O(5) quantum rotors on the Laves graph

Each site of the infinite Laves graph (the cubic (10,3)-a net) has a unit vector n with 5 components, whose squared angular momentum L² has levels l(l + 3). A site has 3 neighbours.
H = ½ Σ L_i² − 4 Σ_⟨ij⟩ n_i·n_j.
Bound the ground-state energy per site, e.

Bounds are rounded outwards (lower ones down, upper ones up). Gaps come from the printed bounds.

Write the coupling as −6n·γn, where the matrix γ has 1/3 on bonds. Then −1 ≤ γ ≤ 1, and dropping L² gives e ≥ −6. Next give each bond the share |γ_ij| of its ends' kinetic energy. Its ground state is rotation invariant, and there it is |γ_ij| times the pendulum L² − 12 cos θ, with cos θ = n_i·n_j, which is tridiagonal on the zonal harmonics C_l, since cos θ C_l = ((l + 3)C_(l+1) + l C_(l−1))/(2l + 3). Its off-diagonal entries are negative, so putting any positive numbers in place of the C_l bounds it by the least ratio of a row's value to its C_l. Successive ratios C_l/C_(l−1) = 0.39, 0.263, 0.188, 0.175, 1, 1, … give at least −4.68. The shares add up to ½ per site, so e ≥ −2.340.

Completing a square gives L_i² ≥ div F_i − F_i² for any tangent field F_i. For a matrix B = b(γ), let F_i be the part of (Bn)_i tangent to the sphere, and s = n_i·(Bn)_i. Then L_i² ≥ 4(B_ii − s) + s² − (Bn)_i², and s² − 4s ≥ −4. What is left of H is a quadratic form in unit vectors, which its extreme eigenvalue bounds, so
e ≥ 2 tr b − 2 − ½ max(b² + 12γ),
with the trace taken per site and the maximum over −1 ≤ γ ≤ 1. Closed walks give tr γ² = 3/3² = 1/3, tr γ⁴ = 15/3⁴ and tr γ⁶ = 87/3⁶, while tr γ = tr γ³ = tr γ⁵ = 0.
b = 3.14 − 1.91γ has tr b = 3.14 and b² + 12γ = 9.8596 + 0.0052γ + 3.6481γ² ≤ 13.513, so e ≥ −2.477.
b = 3.51 − 1.96γ − 0.74γ² has tr b ≈ 3.26333 and b² + 12γ = 12.3201 − 1.7592γ − 1.3532γ² + 2.9008γ³ + 0.5476γ⁴ ≤ 12.657, so e ≥ −1.802.
b = 3.51 − 1.71γ − 0.76γ² − 0.47γ³ has tr b ≈ 3.25667 and b² + 12γ = 12.3201 − 0.0042γ − 2.4111γ² − 0.7002γ³ + 2.185γ⁴ + 0.7144γ⁵ + 0.2209γ⁶ ≤ 12.325, so e ≥ −1.650.
The spherical model's b = √(12 − 12γ) has tr b ≥ 3.2763 by Gauss quadrature, so e ≥ −1.448, which is the spin-wave energy less 2, but for rounding and the error of that quadrature.

From above, independent rotors with |ψ|² = exp(κ cos θ) have ⟨cos θ⟩ = m(κ) = I_(5/2)(κ)/I_(3/2)(κ) and energy ½κm − 6m². At κ = 4.8, m = 0.6379 and e ≤ −0.910. Let |ψ|² be the distribution of the directions of Gaussian vectors, each component with covariance R = (12 + 0.36 − 12γ)^(−1/2), plus 0.075 in every entry. Their correlation ρ ≥ 0.36826 across bonds gives ⟨n_i·n_j⟩ = (128/(45π))ρ ₂F₁(½, ½; 7/2; ρ²) ≥ 0.33677. The kinetic energy is ⅛ of the Fisher information under rotations, which forgetting the lengths can't raise. So it is at most (5/2)(R_ii (R⁻¹)_ii − 1) ≤ 1.0436, and e ≤ 1.0436 − 6 × 0.33677 ≤ −0.977.

The table collects the lower bounds, by the degree of b. Gaps to −0.977 are relative to the best trial state's |e|, 0.977.
method | e ≥ | gap | seconds
single bonds | −2.340 | 140% | –
degree 1 | −2.477 | 154% | 0.002
degree 2 | −1.802 | 84% | 0.004
degree 3 | −1.650 | 69% | 0.003
degree 5 | −1.516 | 55% | 0.009
degree 8 | −1.464 | 50% | 0.03
square root | −1.448 | 48% | 0.04
So −1.448 ≤ e ≤ −0.977. Second-order perturbation theory gives −(3/2 × 16)/20 ≈ −1.200, which isn't excluded. Spin waves give −6 + 2 × 3.277 ≈ 0.55, above a trial state.

With N components, the coupling scaled as N(N − 1), and the better lower bound's gap relative to the size of the upper bound:
N | factor | e ≥ (bonds) | e ≥ (square root) | e ≤ | state | gap
2 | 0.1 | −0.254 | −0.207 | −0.118 | product | 75%
3 | 0.3 | −0.728 | −0.506 | −0.308 | product | 64%
9 | 3.6 | −8.24 | −4.74 | −3.81 | Gaussian | 24%
16 | 12 | −27.09 | −15.01 | −13.30 | Gaussian | 13%
32 | 49.6 | −111.03 | −60.07 | −56.49 | Gaussian | 6.3%